Periodic minorants for the fluxonium potential 0.5φ² + cos φ − 0.1 cos 2φ

A Josephson junction shunted by an inductor, at half a flux quantum, has H = 4n² + V in units of its charging energy, with V = 0.5φ² + cos φ − 0.1 cos 2φ. Here n = −i d/dφ, and φ runs over the whole line. Bound the two lowest levels, E₀ and E₁.

Bounds, including those on π² and E₁ − E₀, are rounded outwards (lower ones down, upper ones up). Gaps come from the printed numbers.

Replacing the cosines by −1.1 leaves an oscillator of frequency √8, so E₀ ≥ 0.31 and E₁ ≥ 3.14. To do better, take a whole number M, put z = cos(φ/M), and keep the first J of the positive terms in φ² = M²[2(1 − z) + (1/3)(1 − z)² + (4/45)(1 − z)³ + …], for |φ| ≤ πM. Neumann cuts at ±πM only lower the levels, so in each parity the lesser of the inner level and the least V outside is a lower bound. With M = 2, V > 18.5 outside, as π² > 9.8, and J = 1 gives V ≥ −0.8z⁴ + 2.8z² − 4z + 2.9 inside. The inner problem's lowest even and odd states ψ have the sign of a factor G, so μₜ = ∫zᵗGψ dφ are moments of a positive measure (Handy and Bessis). Write (H − E)Gh(z) = GR, with primes for d/dz. Then ∫GRψ dφ = 0 is their recursion.
For E₀, with G = 1 and μ₀ = 1:
  R = (z² − 1)h″ + zh′ + (−0.8z⁴ + 2.8z² − 4z + 2.9 − E)h
  −0.8μₜ₊₄ + 2.8μₜ₊₂ − 4μₜ₊₁ + [0.1(10t² + 29) − E]μₜ − t(t − 1)μₜ₋₂ = 0
  μ₄ = 3.625 − 1.25E − 5μ₁ + 3.5μ₂
  μ₅ = 4.875μ₁ − 1.25Eμ₁ − 5μ₂ + 3.5μ₃
  μ₆ = (163 − 70E − 280μ₁ + 334μ₂ − 20Eμ₂ − 80μ₃)/16
At E = 1.67,
  h = z² + 3.2z + 2.5
  h′ = 2z + 3.2
  h″ = 2
  R = −0.8z⁶ − 2.56z⁵ + 0.8z⁴ + 4.96z³ − 0.57z² − 2.864z + 1.075
R is positive for −1 < z < 1. As h > 0 too, the local energy E + R/h exceeds E, and E₀ > 1.67 (Barta).
For E₁, with G = sin(φ/4) and μ₀ = 1:
  R = (z² − 1)h″ + (2z + 1)h′ + (−0.8z⁴ + 2.8z² − 4z + 3.15 − E)h
  −0.8μₜ₊₄ + 2.8μₜ₊₂ − 4μₜ₊₁ + [0.05(20t² + 20t + 63) − E]μₜ + tμₜ₋₁ − t(t − 1)μₜ₋₂ = 0
  μ₄ = (63 − 20E − 80μ₁ + 56μ₂)/16
  μ₅ = (20 + 103μ₁ − 20Eμ₁ − 80μ₂ + 56μ₃)/16
  μ₆ = (361 − 140E − 480μ₁ + 758μ₂ − 40Eμ₂ − 160μ₃)/32
At E = 3.5,
  h = −z⁴ − 60z³ + 500z² + 1400z + 970
  h′ = −4z³ − 180z² + 1000z + 1400
  h″ = −12z² − 360z + 1000
  R = 0.8z⁸ + 48z⁷ − 402.8z⁶ − 1284z⁵ + 844.35z⁴ + 1217z³ − 227z² − 210z + 60.5
R is positive for −1 < z < 1, with minimum 13 at z ≈ 0.291. Also h > 0, so E₁ > 3.5.

The table has the best bounds found for other M and J too, each with an exactly checked h. Diagonalization guides the choice of M, E and the highest moment, and the times leave out the lower orders run first. The gap is from E₀'s lower bound to its best upper bound, which is given below, relative to E₁ − E₀ ≈ 2.16.

M | J | highest moment in either parity | E₀ ≥ | E₁ ≥ | gap | seconds
2 | 1 | 12 | 1.74 | 3.57 | 0.052 | 0.2
2 | 2 | 12 | 1.830 | 3.89 | 0.011 | 0.2
3 | 1 | 16 | 1.807 | 3.83 | 0.021 | 0.3
3 | 3 | 20 | 1.85253 | 4.0081 | 3.9×10⁻⁴ | 0.4
4 | 4 | 32 | 1.853341 | 4.01289 | 1.0×10⁻⁵ | 2
5 | 8 | 32 | 1.853363413 | 4.01304935 | 4.3×10⁻⁸ | 2

For M = 3 and J = 3 the potential is −3.2z⁶ + 4.8z⁴ + 3.6z³ + 0.9z² − 16.2z + 11. Moments up to z⁸, z¹², z¹⁶ and z²⁰ give E₀ ≥ 1.777, 1.840, 1.85247 and 1.85253.

From above, a Gaussian of variance v, and φ times it, have the energies
  1/v + 0.5v + exp(−0.5v) − 0.1 exp(−2v)
  3/v + 1.5v + (1 − v) exp(−0.5v) − 0.1(1 − 4v) exp(−2v)

oscillator states of each parity | v | E₀ ≤ | E₁ ≤
1 | 2 | 1.867 | 4.15
4 | 1 | 1.853379 | 4.013150
12 | 1 | 1.853363505 | 4.01304962
45 | 0.6 | 1.853363505 | 4.01304962

So the best bounds put the transition energy E₁ − E₀ in [2.159685845, 2.159686207].